Is there a bond in the 2sσ state of BeLi⁶⁺?

An electron in ℝ³ has H = −½Δ − 4/r_A − 3/r_B in atomic units, with A and B fixed R apart. In ξ = (r_A+r_B)/R and η = (r_B−r_A)/R, the level that becomes 2s in the united atom, 2sσ, has axial angular momentum m = 0, one node in ξ and no node in η. With its energy E(R), does W = E + 12/R have a well, or dip under its limit at infinite R?

Bounds are rounded outwards (lower ones down, upper ones up), with distances after "good to" rounded up. The percentage and the limit on t come from the printed numbers, and are rounded down.

At large R, 2sσ becomes A's n = 2 parabolic state with n₁ = 1, n₂ = 0, at −2. There W ≈ −2 + 9/R + 9/(4R²) − 9/(8R³) (uncertified), which repels at long range through the charges 3 and 3 of the fragments.

With E = −2p²/R², 2r_Ar_B(H−E) is the sum of X = −∂(ξ²−1)∂ + p²(ξ²−1) − 7Rξ on ξ > 1 and Y = −∂(1−η²)∂ + p²(1−η²) − Rη on |η| < 1. X's second eigenvalue α and Y's lowest β grow with p and cancel at the level, so 2sσ lies above a trial energy exactly when α + β > 0 there. On Laguerre and Legendre series, X and Y are diagonal plus a sum of squares. Dropping the squares beyond a cut gives exact floors under α and β, and zeroing the coefficients beyond it gives ceilings. At R = 35.6, cuts at N Laguerre and L Legendre terms give:
N | L | W ≥ | W ≤ | above −2?
3 | 10 | −2.259 | −1.567 | undecided
3 | 12 | −1.980 | −1.675 | yes
3 | 14 | −1.821 | −1.723 | yes
3 | 16 | −1.764 | −1.739 | yes
3 | 18 | −1.749 | −1.744 | yes
3 | 20 | −1.747 | −1.745 | yes

By the virial theorem the product RE falls as R grows, with slope −⟨−½Δ⟩. So a floor under E at R keeps W ≥ −2 inwards as far as (RE + 12)/(−2). From R = 40:
E(40) ≥ −2.08, so RW ≥ 40×(−2.08) + 12 = −71.2, good to 35.6.
E(35.6) ≥ −2.09, so RW ≥ 35.6×(−2.09) + 12 = −62.404, good to 31.3.
E(31.3) ≥ −2.1, so RW ≥ 31.3×(−2.1) + 12 = −53.73, good to 26.9.
E(26.9) ≥ −2.11, so RW ≥ 26.9×(−2.11) + 12 = −44.759, good to 22.4.
E(22.4) ≥ −2.13, so RW ≥ 22.4×(−2.13) + 12 = −35.712, good to 17.9.
E(17.9) ≥ −2.17, so RW ≥ 17.9×(−2.17) + 12 = −26.843, good to 13.5.
E(13.5) ≥ −2.22, so RW ≥ 13.5×(−2.22) + 12 = −17.97, good to 9.
E(9) ≥ −2.31, so RW ≥ 9×(−2.31) + 12 = −8.79, good to 4.4.
E(4.4) ≥ −2.59, so RW ≥ 4.4×(−2.59) + 12 = 0.604, which isn't negative.
These 9 steps (50 ms) prove W ≥ −2 for all R ≤ 40. They exclude neither a well above −2 nor one beyond 40. The 9/R alone would allow steps of 9/2 ≈ 4.5; the first is 4.4, and the shortest but the last 4.3.

At R = 35.6, E ≤ −2.0825 lies at least 0.0825 under −2, which is at least 24.4% of the repulsion 12/35.6. Multiplying both charges by t and dividing R by t multiplies E by t² and the repulsion by t³, so 2sσ would dip under its limit for t < 0.244.